The hyperfine ground state of a donor with 113 nuclei

A spin 1/2, S₁, has H = Σ A S₁·I (model values, MHz) with 1 × ⁷⁵As (I = 3/2, A = 50), 4 × ²⁹Si (I = 1/2, A = 40), 12 × ²⁹Si (I = 1/2, A = 30), 12 × ²⁹Si (I = 1/2, A = 15), 12 × ²⁹Si (I = 1/2, A = 12), 24 × ²⁹Si (I = 1/2, A = 8), 24 × ²⁹Si (I = 1/2, A = 6) and 24 × ²⁹Si (I = 1/2, A = 3). Bound the lowest energy E₀.

Bounds are rounded outwards (lower ones down, upper ones up), term by term in the sums for δ and for the coupled state. Errors come from the printed bounds.

E₀ is at least the sum of the minima of H's parts, and for spins a ≤ b a dot product lies between −a(b+1) and ab. Nucleus by nucleus, E₀ ≥ −50×(1/2)×(3/2 + 1) − 4×40×(1/2)×(1/2 + 1) − 12×30×(1/2)×(1/2 + 1) − 12×15×(1/2)×(1/2 + 1) − 12×12×(1/2)×(1/2 + 1) − 24×8×(1/2)×(1/2 + 1) − 24×6×(1/2)×(1/2 + 1) − 24×3×(1/2)×(1/2 + 1) = −1001.5.

Call the groups' total spins S₂ to S₉. A star of bonds has no sign problem, so by Perron–Frobenius the ground state has each at its largest size, K = 3/2 for S₂, 4×1/2 = 2 for S₃, 12×1/2 = 6 for S₄, 12×1/2 = 6 for S₅, 12×1/2 = 6 for S₆, 24×1/2 = 12 for S₇, 24×1/2 = 12 for S₈ and 24×1/2 = 12 for S₉. Lieb–Mattis gives its total spin, S = |3/2 + 2 + 6 + 6 + 6 + 12 + 12 + 12 − 1/2| = 57. The collinear state gives E₀ ≤ −(1/2)×(50×3/2 + 40×2 + 30×6 + 15×6 + 12×6 + 8×12 + 6×12 + 3×12) = −350.5, and group by group E₀ ≥ −50×(1/2)×(3/2 + 1) − 40×(1/2)×(2 + 1) − 30×(1/2)×(6 + 1) − 15×(1/2)×(6 + 1) − 12×(1/2)×(6 + 1) − 8×(1/2)×(12 + 1) − 6×(1/2)×(12 + 1) − 3×(1/2)×(12 + 1) = −432.5.

Slice the couplings into nested layers, each with one coupling to a sum of spins S(…):
  10 S₁·S₂ ≥ −10×(1/2)×(3/2 + 1) = −12.5
  10 S₁·S(2,3) ≥ −10×(1/2)×(7/2 + 1) = −22.5
  15 S₁·S(2,3,4) ≥ −15×(1/2)×(19/2 + 1) = −78.75
  3 S₁·S(2,3,4,5) ≥ −3×(1/2)×(31/2 + 1) = −24.75
  4 S₁·S(2…6) ≥ −4×(1/2)×(43/2 + 1) = −45
  2 S₁·S(2…7) ≥ −2×(1/2)×(67/2 + 1) = −34.5
  3 S₁·S(2…8) ≥ −3×(1/2)×(91/2 + 1) = −69.75
  3 S₁·S(2…9) ≥ −3×(1/2)×(115/2 + 1) = −87.75
So E₀ ≥ −375.5.

For spin 1/2 and A > 0 the ground state has every group up and the central spin down, mixed with single flip-flops. Its energy is −ΣAK/2 − δ, where the secular equation reads δ = Σ A²K/(2ΣAK + 2δ − A). Here 2ΣAK = 1402 and A²K = 50²×3/2 = 3750, 40²×2 = 3200, 30²×6 = 5400, 15²×6 = 1350, 12²×6 = 864, 8²×12 = 768, 6²×12 = 432, 3²×12 = 108. The right side falls with δ, so upper and lower bounds alternate, starting from half the largest A:
  δ ≤ 25 gives δ ≥ 3750/1402 + 3200/1412 + 5400/1422 + 1350/1437 + 864/1440 + 768/1444 + 432/1446 + 108/1449 ≥ 2.67 + 2.26 + 3.79 + 0.93 + 0.6 + 0.53 + 0.29 + 0.07 = 11.14
  δ ≥ 11.14 gives δ ≤ 3750/1374.28 + 3200/1384.28 + 5400/1394.28 + 1350/1409.28 + 864/1412.28 + 768/1416.28 + 432/1418.28 + 108/1421.28 ≤ 2.73 + 2.32 + 3.88 + 0.96 + 0.62 + 0.55 + 0.31 + 0.08 = 11.45
  δ ≤ 11.45 gives δ ≥ 3750/1374.9 + 3200/1384.9 + 5400/1394.9 + 1350/1409.9 + 864/1412.9 + 768/1416.9 + 432/1418.9 + 108/1421.9 ≥ 2.727 + 2.31 + 3.871 + 0.957 + 0.611 + 0.542 + 0.304 + 0.075 = 11.397
  δ ≥ 11.397 gives δ ≤ 3750/1374.794 + 3200/1384.794 + 5400/1394.794 + 1350/1409.794 + 864/1412.794 + 768/1416.794 + 432/1418.794 + 108/1421.794 ≤ 2.728 + 2.311 + 3.872 + 0.958 + 0.612 + 0.543 + 0.305 + 0.076 = 11.405
So E₀ ≥ −(1402/4 + 11.405) = −361.905, and E₀ ≤ −361.897.

From above, couple spins of sizes a and b to c (a ⊗ b → c), step by step. In a coupled state Sᵢ acts as gᵢS(X) (projection theorem), with g = 1 at first. Joining X to Y adds the energy G times the product S(X)·S(Y), where G = Σ A gᵢgⱼ over the bonds between them:
  Align S(2…7) to 67/2: g = 3/67 for spin 3/2, 4/67 for spin 2, 12/67 for spin 6 and 24/67 for spin 12.
  Align S(8,9) to 24: g = 1/2.
  S₁ with S(2…7), 1/2 ⊗ 67/2 → 33: product (1122 − 0.75 − 1155.75)/2 = −17.25, G = 50×(3/67) + 40×(4/67) + 30×(12/67) + 15×(12/67) + 12×(12/67) + 8×(24/67) = 1186/67, energy < −305.35; g scales by (0.75 − 17.25)/1122 = −1/68 and 69/68.
  S(1…7) with S(8,9), 33 ⊗ 24 → 57: product (3306 − 1122 − 600)/2 = 792, G = 6×(−1/68)×(1/2) + 3×(−1/68)×(1/2) = −9/136, energy −891/17.
So E₀ ≤ −305.35 − 891/17 < −357.76, with S = 57.

Diagonalizing 9 states certifies −361.9017 ≤ E₀ ≤ −361.9016 MHz. Measured from the upper end, and relative to the 11.4016 that it gains below the collinear state, the errors are 5610% for nuclei, 619% for groups, 119% for layers, 0.030% for δ's lower bound on E₀ and 36% for the coupled state. At total Sᶻ = 57, ⟨Sᶻ⟩ ≈ −0.484 for S₁, 1.496 for S₂, 1.997 for S₃, 5.995 for S₄, 5.999 for S₅, 5.999 for S₆, 11.999 for S₇, 12.000 for S₈ and 12.000 for S₉, which add up to it apart from rounding.